Vibrational levels v = 0 to 6 of ⁶Li²⁷Al⁻

The ²Π state of ⁶Li²⁷Al⁻, not rotating and with electron spin ignored, is modelled in cm⁻¹ on the whole line by

H = −4.147 d²/dx² + V, V = 4708y² + 250y³ + 130y⁴ − 90y⁵, y = 1 − e⁻ˣ < 1.

Here x = 1.1(r − 2.839) for a bond length r in Å, and the reduced mass 4.9186 u gives the kinetic coefficient K = 4.147. V was fitted to B3LYP/def2-TZVPPD energies from 2.39 to 3.77 Å (rms error 3 cm⁻¹ about its unrounded minimum) and made to keep a single well outside that range; the rounded numbers define H.

Enclose the eigenvalues E₀ < … < E₆. Could a single Morse curve have these 7 levels? All claims are about this model, not about experiment.

Bounds, including derived ones and any figure marked "at least", are rounded outwards (lower ones down, upper ones up). Unless stated otherwise, widths and differences come from the printed numbers.

A lower bound on E₆ from a trial function needs one on E₇ first. The Morse curve M = 4760(y + 0.008)² − 22 lies under V, since V − M ≈ 21.7 − 76.16y − 52y² + 250y³ + 130y⁴ − 90y⁵ is never negative for y ≤ 1 (Sturm's theorem). Its levels, 283.2442(v + ½) − 4.147(v + ½)² − 22, are lower bounds by the min–max principle: E₀ ≥ 118.5, E₁ ≥ 393.5, E₂ ≥ 660.1, E₃ ≥ 918.5, E₄ ≥ 1168.6, E₅ ≥ 1410.3, E₆ ≥ 1643.8 and E₇ ≥ 1869.0.

As trial functions take φ_v = exp(−(33.57 − v)x − 33.9e⁻ˣ) L_v^(67.14 − 2v)(67.8e⁻ˣ), with L a Laguerre polynomial. They are the eigenfunctions of a Morse curve close to 4765.8(y + 0.00501)², and their mean energies ε and variances σ² are rational. Kato's inequalities, ε − σ²/(β − ε) ≤ E_v ≤ ε + σ²/(ε − α) for E_(v−1) ≤ α < ε < β ≤ E_(v+1), pass each level's best bound so far to its neighbour. Going down, the first step is 1659.1403 − 82.988/(1869.0 − 1659.1403) for E₆. Going up from E₀ ≤ 138.904, the first step is 410.9373 + 48.222/272.0333 for E₁.

v | ε | σ² | lower | upper
0 | 138.9037 | 22.19 | 138.822 | 138.904
1 | 410.9373 | 48.222 | 410.754 | 411.115
2 | 675.5815 | 47.609 | 675.396 | 675.762
3 | 932.7779 | 37.933 | 932.625 | 932.926
4 | 1182.4712 | 33.506 | 1182.332 | 1182.606
5 | 1424.6087 | 45.653 | 1424.413 | 1424.798
6 | 1659.1403 | 82.988 | 1658.744 | 1659.495

Lehmann's method uses all functions at once: if (H − λ)(H − 1869.0) is negative on a j-dimensional space, at least j levels lie between λ and 1869.0, and as at most 7 lie below that, E_(7−j) > λ. Take exp(−(27.57 + k)x − 33.9e⁻ˣ) for k = 0, …, N − 1, which span φ₀ to φ₆ at N = 7. With Ritz values from above, the widths for some of the levels, in parts per million of the fundamental (272.1 cm⁻¹), are as follows. The first row is the table above, and the others are taken before rounding. Only the first row's time includes optimizing the exponents.

functions | E₀ | E₁ | E₃ | E₄ | E₅ | E₆ | time
one each | 300 | 1300 | 1100 | 1000 | 1400 | 2800 | 600 ms
N = 7 | <0.001 | 0.11 | 33 | 110 | 270 | 1100 | 8 ms
N = 11 | <0.001 | <0.001 | <0.001 | 0.0012 | 0.18 | 21 | 10 ms
N = 15 | <0.001 | <0.001 | <0.001 | <0.001 | <0.001 | 0.0019 | 20 ms

For v = 2 and 3, ε is provably below E_v (by up to 0.018), so the mean alone would have been a false upper bound. The best of these enclosures for ⁶Li²⁷Al⁻, rounded outwards, are:

v | E_v | E_v − 2E_(v−1) + E_(v−2)
0 | [138.82602, 138.82603] | –
1 | [410.92213, 410.92214] | –
2 | [675.59695, 675.59696] | [−7.42131, −7.42127]
3 | [932.79550, 932.79551] | [−7.47629, −7.47625]
4 | [1182.46530, 1182.46531] | [−7.52877, −7.52873]
5 | [1424.55633, 1424.55634] | [−7.57879, −7.57875]
6 | [1659.02097, 1659.02098] | [−7.62641, −7.62637]

A Morse spectrum has equal second differences, so these levels are not one. Extrapolating it from the lowest three gives 15E₂ − 24E₁ + 10E₀ for v = 6. That lies in [1660.08309, 1660.08358], and is too high by at least 1.0 cm⁻¹.

Gaps and ratios use the printed bounds unless stated. Intermediate decimals and uncertified values are each rounded from full precision.